The Hartree–Fock weight in biuret, from energy moments

Biuret, C₂H₅N₃O₂, has the SMILES NC(=O)NC(N)=O, whose order numbers its heavy atoms. It is held planar, with these (y, z) in Å: N1 (−0.80, 2.09), C2 (0.04, 1.01), O3 (1.26, 1.13), N4 (−0.62, −0.22), C5 (−0.07, −1.52), N6 (1.28, −1.58), O7 (−0.83, −2.48), H on N1 (−1.80, 2.04), H on N1 (−0.36, 3.00), H on N6 (1.71, −2.49), H on N6 (1.83, −0.72). The other hydrogens lie on the outer bisectors, with N–H = 1.01 Å. Ĥ is the Coulomb Hamiltonian of 10 π electrons (44 more are frozen) in 7 orbitals: π₁² π₂² π₃² π₄² π₅² of Hartree–Fock (RHF) in cc-pVDZ, and the 2 virtual π combinations closest to the STO-3G space. Its rounded integrals define a finite-basis problem, not the continuum one. Energies are in mEh, with totals counted from E(RHF) = −391.821 Eh. The Fock levels are π₁ −641, π₂ −571 (24% on C5), π₃ −439 (54% on N1), π₄ −432 (57% on N4), π₅ −405 (49% on N6), π₆ 252 (40% on C2) and π₇ 343 (38% on C5). Percentages are uncertified weights of orbitals on atoms and, below, of vectors in excitations i → a of the RHF determinant (only the largest are listed).

ψ is the lowest of 196 ¹A′ states (in Cs), with energy E₀. Bound w = |⟨Φ|ψ⟩|², for the RHF determinant Φ, from its Lanczos coefficients a_k (diagonal) and b_k, which encode its energy moments, and a sharp floor under the second level. Bounds are rounded outwards. Widths are taken from the printed bounds; other table entries, intermediate steps and diagnostics use unrounded values.

As exceptions, (V/D)², the share of the variance and the share of the slack come from the printed numbers.

The second ¹A′ level (80% π₄ → π₆), rounded down, is β = 364. A verified Cholesky factorization of Ĥ − β plus a rank-one term proves that only ψ lies below it (this step needs the whole matrix, and is not timed below). So w is Φ's whole weight below 364. These are the heaviest excitations in ψ, each with the norm V and mean energy D of its part of ĤΦ, and the first-order weight (V/D)² (all uncertified):
excitation | coupling V | energy D | (V/D)² | weight in ψ
π₁ π₂ → π₆ π₇ | 78 | 1511 | 0.0027 | 0.0039
π₅² → π₆ π₇ | 56 | 1291 | 0.0019 | 0.0029
π₃² → π₆² | 52 | 1075 | 0.0023 | 0.0025
π₂² → π₆² | 53 | 1204 | 0.0019 | 0.0019
π₅² → π₆² | 41 | 1154 | 0.0013 | 0.0019

Their V² make up 42% of the variance, b₁² = 197.25². With a₁ = 0, Cantelli's inequality gives w ≥ 364²/(364² + 197.25²) ≈ 0.773. Next, a₂ = 1194.28, so the Ritz values are 597.14 ∓ √(597.14² + 197.25²) = −31.73 and 1226.01. As E₀ is below the first, averaging (Ĥ − 1226.01)² in Φ gives w ≤ (197.25² + 1226.01²)/1257.74² ≈ 0.975 (Gauss). For the other side, the pivots of the Lanczos matrix minus β start from d₁ = −364, with d₂ = 1194.28 − 364 + 197.25²/364 = 937.2. Closing the chain with a* = β + b₂²/d₂ = 364 + 314.68²/937.2 = 469.7 makes β an eigenvalue, with the levels −37.5, 364 and 1337.5 (Gauss–Radau) and the lowest eigenvector (1, −0.1903, 0.1181). No spectrum with these moments has less weight below β (Chebyshev–Markov–Stieltjes), so w ≥ 1/(1 + 0.1903² + 0.1181²) ≈ 0.952.

Repeating this for 7 steps (0.4 ms to find a_k and b_k), the lowest levels also enclose E₀ (Lehmann, Ritz). The last column uses the uncertified w = 0.96710:
k | a_k | b_k | d_k | a* | E₀ ≥ | E₀ ≤ | w ≥ | w ≤ | width/(1 − w)
1 | 0 | 197 | −364 | 257 | −106.9 | 0 | 0.773 | 1 | 6.9
2 | 1194 | 315 | 937 | 470 | −37.6 | −31.7 | 0.952 | 0.975 | 0.70
3 | 1533 | 862 | 1064 | 1062 | −34.9 | −33.4 | 0.9639 | 0.9711 | 0.22
4 | 1619 | 539 | 557 | 885 | −34.41 | −34.13 | 0.9661 | 0.9681 | 0.061
5 | 1590 | 538 | 706 | 774 | −34.311 | −34.264 | 0.96687 | 0.96730 | 0.013
6 | 1815 | 690 | 1041 | 821 | −34.2899 | −34.2811 | 0.967072 | 0.967164 | 0.0028
7 | 1283 | 626 | 462 | 1213 | −34.2881 | −34.2859 | 0.967091 | 0.967118 | 0.00082

At k = 3, 44% of the slack is in the lower bound, whose spectrum puts 0.012 at 364. The true second level has 3.3×10⁻⁵, and the heaviest excited levels have 0.0042 at 535 (58% π₂ → π₆), 0.0063 at 1145 (12% π₂ π₅ → π₆ π₇) and 0.0060 at 1156 (17% π₁ π₃ → π₆²), uncertified. Lowering β to 165 or 45 would leave w ≥ 0.948 or 0.864. Knowing E₀ = −34.29 would give Eckart's w ≥ 364/398.29 ≈ 0.913, and Gordon's w ≤ 1/(1 + (34.29/197.25)²) ≈ 0.971, and then [0.9646, 0.9682] at k = 2, [0.96646, 0.96726] at k = 3 and [0.96696, 0.96713] at k = 4.

Varying N4–C5 (moving its two sides rigidly), with new orbitals each time:
N4–C5 | b₁ | a₂ | b₂ | β | w ≥ (Cantelli) | w at k = 2 | w later | heaviest excitation
1.20 Å | 196 | 1247 | 337 | 359 | 0.770 | [0.953, 0.977] | [0.9686, 0.9708] at k = 4 | 0.42% π₃² → π₆²
1.41 Å | 197 | 1194 | 315 | 364 | 0.773 | [0.952, 0.975] | [0.9661, 0.9681] at k = 4 | 0.39% π₁ π₂ → π₆ π₇
1.60 Å | 198 | 1173 | 307 | 366 | 0.773 | [0.951, 0.974] | [0.9649, 0.9668] at k = 4 | 0.42% π₁ π₂ → π₆ π₇
1.70 Å | 198 | 1168 | 304 | 366 | 0.773 | [0.951, 0.974] | [0.9647, 0.9665] at k = 4 | 0.40% π₃² → π₆²